Order of two Bloch levels at k = (0, 0, 1) in a body-centred tetragonal lattice with space group I4̄2m

A particle in the infinite continuum has H = −∇² + V, with

V = −0.8 C₁ − 0.8 C₂
C₁ = cos x cos z + cos y cos z
C₂ = sin x sin y sin 2z

The coordinates are the phases bᵢ·r of the conventional cell's reciprocal basis, so ∇² = ∂x² + ∂y² + 0.75∂z², with energies in units of ħ²b₁²/2m. Reciprocal vectors G = (h, j, l) have integer entries with h + j + l even, and |G|² = h² + j² + 0.75l².

At Bloch vector k = (0, 0, 1), sector A is even under (x, y, z) → (−y, −x, z) and (−y, x, −z). Sector B is even under (−y, −x, z), and odd under (−x, y, −z). Bound their lowest levels, E_A and E_B, and Δ = E_B − E_A.

Bounds are rounded outwards (lower ones down, upper ones up). Percentages, and bounds on Δ for this V, come from the printed numbers.

Term by term V ≥ −(0.8×2 + 0.8×1) = −2.4, and subdividing the cell proves V ≥ v = −1.61.

Sector A has symmetrized waves of kinetic energy 0.75, 1, 2.75, …, of which eight are needed.

function | kinetic energy t | mean square
f₁ = cos z | 0.75 | 1/2
f₂ = cos x + cos y | 1 | 1
f₃ = cos x cos y cos z | 2.75 | 1/8
f₄ = sin x sin y sin z | 2.75 | 1/8
f₅ = cos x cos 2z + cos y cos 2z | 4 | 1/2
f₆ = cos 2x cos z + cos 2y cos z | 4.75 | 1/2
f₇ = sin 2x sin y sin 2z + sin x sin 2y sin 2z | 8 | 1/4
f₈ = sin x sin y sin 3z | 8.75 | 1/8

C₁f₁ = (1/2) f₂ + (1/2) f₅
C₂f₁ = (1/2) f₄ + (1/2) f₈
Vf₁ = −0.4 f₂ − 0.4 f₄ − 0.4 f₅ − 0.4 f₈
C₁f₂ = f₁ + 2 f₃ + (1/2) f₆
C₂f₂ = (1/2) f₇
Vf₂ = −0.8 f₁ − 1.6 f₃ − 0.4 f₆ − 0.4 f₇

So f₁ has energy θ = 0.75, and squared couplings (after normalization) w₂ = 0.4²×2 = 0.32, w₄ = 0.4²/4 = 0.04, w₅ = 0.4² = 0.16 and w₈ = 0.4²/4 = 0.04. Orthogonal to f₁ and f₂, H ≥ t + v ≥ 2.75 − 1.61 = 1.14. So E = 0.08 is a lower bound if the Schur complement of H − E on f₁ and f₂ is nonnegative. Each other function lowers that by at most the product of its couplings over t + v − E, which leaves 1/2 × [[a, b], [b, c]], with
a = 0.67 − 0.04/1.06 − 0.16/2.31 − 0.04/7.06 ≥ 0.557
c = 1.84 − 0.64/1.06 − 0.16/3.06 − 0.08/6.31 ≥ 1.171
b = −0.8
As a > 0 and ac ≥ b², E_A ≥ 0.08. From above, f₁ + u f₂ has energy (0.75 − 1.6 u + 2 u²)/(1 + 2 u²), and u = 0.57 gives E_A ≤ 0.30.

Sector B starts at t = 0.75, 2.75, 2.75, …, of which eleven are needed.

function | t | mean square
g₁ = sin z | 0.75 | 1/2
g₂ = sin x sin y cos z | 2.75 | 1/8
g₃ = cos x cos y sin z | 2.75 | 1/8
g₄ = cos x sin 2z + cos y sin 2z | 4 | 1/2
g₅ = cos 2x sin z + cos 2y sin z | 4.75 | 1/2
g₆ = sin 2x sin y + sin x sin 2y | 5 | 1/2
g₇ = sin 3z | 6.75 | 1/2
g₈ = sin x sin y cos 3z | 8.75 | 1/8
g₉ = cos x cos y sin 3z | 8.75 | 1/8
g₁₀ = cos 2x sin 3z + cos 2y sin 3z | 10.75 | 1/2
g₁₁ = sin 2x sin y cos 4z + sin x sin 2y cos 4z | 17 | 1/4

C₁g₁ = (1/2) g₄
C₂g₁ = (1/2) g₂ − (1/2) g₈
Vg₁ = −0.4 g₂ − 0.4 g₄ + 0.4 g₈
C₁g₄ = (1/2) g₁ + g₃ + (1/4) g₅ + (1/2) g₇ + g₉ + (1/4) g₁₀
C₂g₄ = (1/4) g₆ − (1/4) g₁₁
Vg₄ = −0.4 g₁ − 0.8 g₃ − 0.2 g₅ − 0.2 g₆ − 0.4 g₇ − 0.8 g₉ − 0.2 g₁₀ + 0.2 g₁₁

Here θ = 0.75, and w₂ = 0.4²/4 = 0.04, w₄ = 0.4² = 0.16 and w₈ = 0.4²/4 = 0.04. Keeping g₁ and g₄, with E = 0.614 below 2.75 − 1.61:
a = 0.136 − 0.04/0.526 − 0.04/6.526 ≥ 0.0538
c = 3.386 − 0.16/0.526 − 0.04/2.526 − 0.04/2.776 − 0.16/4.526 − 0.16/6.526 − 0.04/8.526 − 0.02/14.776 ≥ 2.9856
b = −0.4
As a > 0 and ac ≥ b², E_B ≥ 0.614. From above, g₁ + u g₄ has energy (0.75 − 0.8 u + 4 u²)/(1 + u²), and u = 0.12 gives E_B ≤ 0.702.

So far 0.314 ≤ Δ ≤ 0.622, which already puts A lower. Now let P project on a sector's n functions of least kinetic energy, listed above or not. Ritz's upper bound ignores the rest. Schur's lower bound keeps the couplings to them, but lowers V to −1.61 among them. Aronszajn's lowers W = V + 1.61 ≥ 0 to WP(PWP)⁻¹PW, and also bounds the second level, which Temple's inequality needs.

sector | n | Ritz (upper) | Schur | Aronszajn | Temple | (upper − best lower)/splitting | time
A | 1 | 0.75 | −0.83 | −0.65 | −28.25 | 286% | 4 ms
A | 4 | 0.234 | 0.157 | 0.166 | 0.033 | 14% | 4 ms
A | 10 | 0.1875 | 0.1838 | 0.1839 | 0.1644 | 0.74% | 4 ms
A | 23 | 0.184539 | 0.184505 | 0.184506 | 0.184085 | 0.0067% | 5 ms
A | 55 | 0.18450846 | 0.18450842 | 0.18450842 | 0.18450772 | 8.2×10⁻⁶% | 9 ms
B | 1 | 0.75 | 0.58 | 0.59 | 0.13 | 33% | 4 ms
B | 3 | 0.731 | 0.629 | 0.639 | 0.602 | 19% | 4 ms
B | 7 | 0.6796 | 0.6729 | 0.6730 | 0.6573 | 1.3% | 4 ms
B | 16 | 0.674358 | 0.674297 | 0.674298 | 0.673925 | 0.012% | 5 ms
B | 38 | 0.6743052 | 0.6743035 | 0.6743035 | 0.6742880 | 0.00035% | 7 ms

Hence 0.48979504 ≤ Δ ≤ 0.48979678, and A is lower. The table's percentages take the splitting as 0.48979591. Among all the levels at this k (uncertified), E_A is band 1 and E_B is band 2.

First-order perturbation theory gives Δ = 0, missing the splitting. Second order gives 0.75 − 0.32/0.25 − 0.04/2 − 0.16/3.25 − 0.04/8 ≈ −0.60423 for A, which is provably too low, by about 161% of |Δ|. For B it gives 0.75 − 0.04/2 − 0.16/3.25 − 0.04/8 ≈ 0.67577, which is provably too high, by about 0.30% of |Δ|.

By Hellmann–Feynman, ⟨C⟩ is a level's slope in that term's amplitude. Every term has mean 0 in f₁ and g₁. The means in the converged states are uncertified, and the last column is proved.

term | mean in state A | in state B | Δ without the term
C₁ | 0.93 | 0.13 | [−0.000001, 0.000001]
C₂ | 0.03 | 0.06 | [0.502, 0.503]